When do the charges 2 and −3 bind the state (1,0,1)?

An electron in ℝ³ has H = −½Δ − 2/r_A + 3/r_B in atomic units, with A and B fixed R apart. In ξ = (r_A+r_B)/R and η = (r_B−r_A)/R, that state has axial angular momentum m = 1, one node in ξ and no node in η. We enclose the critical distance R* beyond which its energy E is negative.

Bounds are rounded outwards (lower ones down, upper ones up). Gaps and percentages come from the printed bounds, and the last table's shares are rounded down.

Far apart it is A's n = 3 parabolic state with n₁ = 1 and n₂ = 0, and E ≈ −2/9 + 3/R − 27/(4R²), whose first two terms cancel at R = 13.5. By scaling, a level once bound stays so as R grows. At zero energy, 2r_Ar_B·H splits into X = −∂(ξ²−1)∂ + 1/(ξ²−1) + Rξ and Y = −∂(1−η²)∂ + 1/(1−η²) − 5Rη. The state is bound exactly when X's second eigenvalue α and Y's lowest β have α + β < 0.
Put κ² = 2R and x = κ(ξ−1). Expand in Laguerre functions, f = √x e^(−x/2) Σ cₖLₖ⁽¹⁾(x), whose squared norms go as the binomials C(k+1,1). X is the diagonal κ(2k+2) + κ²/2 + ¼, plus D†D with D = x d/dx + ½, minus 0.5κ/(x+2κ). D†D is a sum of squares, Σ ¼C(k+1,1)[k·cₖ₋₁ − (k+2)cₖ₊₁]². The last term is −1/4 plus more squares, since f²x/(x+2κ) is the minimum of (f−d)² + xd²/(2κ) over a second series d with coefficients dₖ. On series Σ (2l+1)uₗPₗ⁽¹⁾(η) of associated Legendre functions, Y has the form Σ C(l+1,2)[(2l+1)(l²+l−5R)uₗ² + 5R(l+2)(uₗ−uₗ₊₁)²]. Dropping squares lowers every eigenvalue, setting coefficients to zero raises it, and the negative pivots of Gaussian elimination count a form's negative eigenvalues. Forms are shown rounded, but their pivots come from the exact ones.

Take κ = 4.3, so R = 9.245, and drop the squares that reach k ≥ 4 or l ≥ 7. X − 28 leaves a tail ≥ 24.2 and
−10.16c₀² − 3.11c₁² + 21.14c₂² + 62.58c₃² + 0.25(2c₁)² + 0.5(c₀ − 3c₂)² + 0.75(2c₁ − 4c₃)² + 0.25(c₀ − d₀)² + 0.5(c₁ − d₁)² + 0.75(c₂ − d₂)² + (c₃ − d₃)² + 0.05814(d₀ − d₁)² + 0.1744(d₁ − d₂)² + 0.3488(d₂ − d₃)²,
with the pivots 0.308 (d₀), −9.61 (c₀), 0.722 (d₁), 1.04 (c₁), 1.22 (d₂), 26.2 (c₂), 1.25 (d₃), 39.5 (c₃), so α ≥ 28. Y + 28 leaves a tail ≥ 37.7 and this matrix:
l | diagonal | to l+1 | pivot
1 | 90 | −138.7 | 90.0
2 | 510 | −554.7 | 296
3 | 1680 | −1387 | 642
4 | 4320 | −2774 | 1323
5 | 9570 | −4854 | 3755
6 | 11344 | – | 5071
With no negative pivot, β ≥ −28, so R* ≥ 9.245.

Take κ = 4.5, so R = 10.125, and zero the coefficients with k ≥ 4 or l ≥ 7. X − 30.5 leaves the form
−11.38c₀² − 4.75c₁² + 19.88c₂² + 62.5c₃² + 0.25(2c₁)² + 0.5(c₀ − 3c₂)² + 0.75(2c₁ − 4c₃)² + (3c₂)² + 1.25(4c₃)² + 0.25(c₀ − d₀)² + 0.5(c₁ − d₁)² + 0.75(c₂ − d₂)² + (c₃ − d₃)² + 0.05556(d₀ − d₁)² + 0.1667(d₁ − d₂)² + 0.3333(d₂ − d₃)² + 0.5556d₃²,
with the pivots 0.306 (d₀), −10.8 (c₀), 0.712 (d₁), −0.601 (c₁), 1.23 (d₂), 33.9 (c₂), 1.80 (d₃), 154 (c₃), so α < 30.5. Y + 30.5 leaves this matrix:
l | diagonal | to l+1 | pivot
1 | 97.5 | −151.9 | 97.5
2 | 547.5 | −607.5 | 311
3 | 1785 | −1519 | 598
4 | 4545 | −3038 | 688
5 | 9983 | −5316 | −3427
6 | 19793 | – | 28038
With one negative pivot, β < −30.5, so R* < 10.125.

With R tuned, longer cuts close in on R*:
Laguerre terms | Legendre terms | R* ≥ | R* < | gap/R* | time
3 | 2 | 4.4 | 29.9 | 264% | 8 ms
3 | 4 | 7.5 | 10.4 | 30% | 7 ms
4 | 6 | 9.56 | 9.67 | 1.1% | 8 ms
6 | 8 | 9.6496 | 9.6509 | 0.013% | 10 ms
9 | 10 | 9.650618 | 9.650651 | 0.00034% | 20 ms
13 | 10 | 9.65064487 | 9.65064542 | 5.7×10⁻⁶% | 30 ms
The estimate 13.5 was 40% too large.

Past 9.65, separation at E < 0 encloses the energy:
R | E | share of −2/9, at least | large-R series
11 | [−0.0166, −0.0165] | 7.4% | −0.00528
13 | [−0.0384, −0.0383] | 17% | −0.0314
15 | [−0.0568, −0.0567] | 25% | −0.0522
19 | [−0.0853, −0.0852] | 38% | −0.0830
29 | [−0.128, −0.127] | 57% | −0.127
48 | [−0.163, −0.162] | 72% | −0.163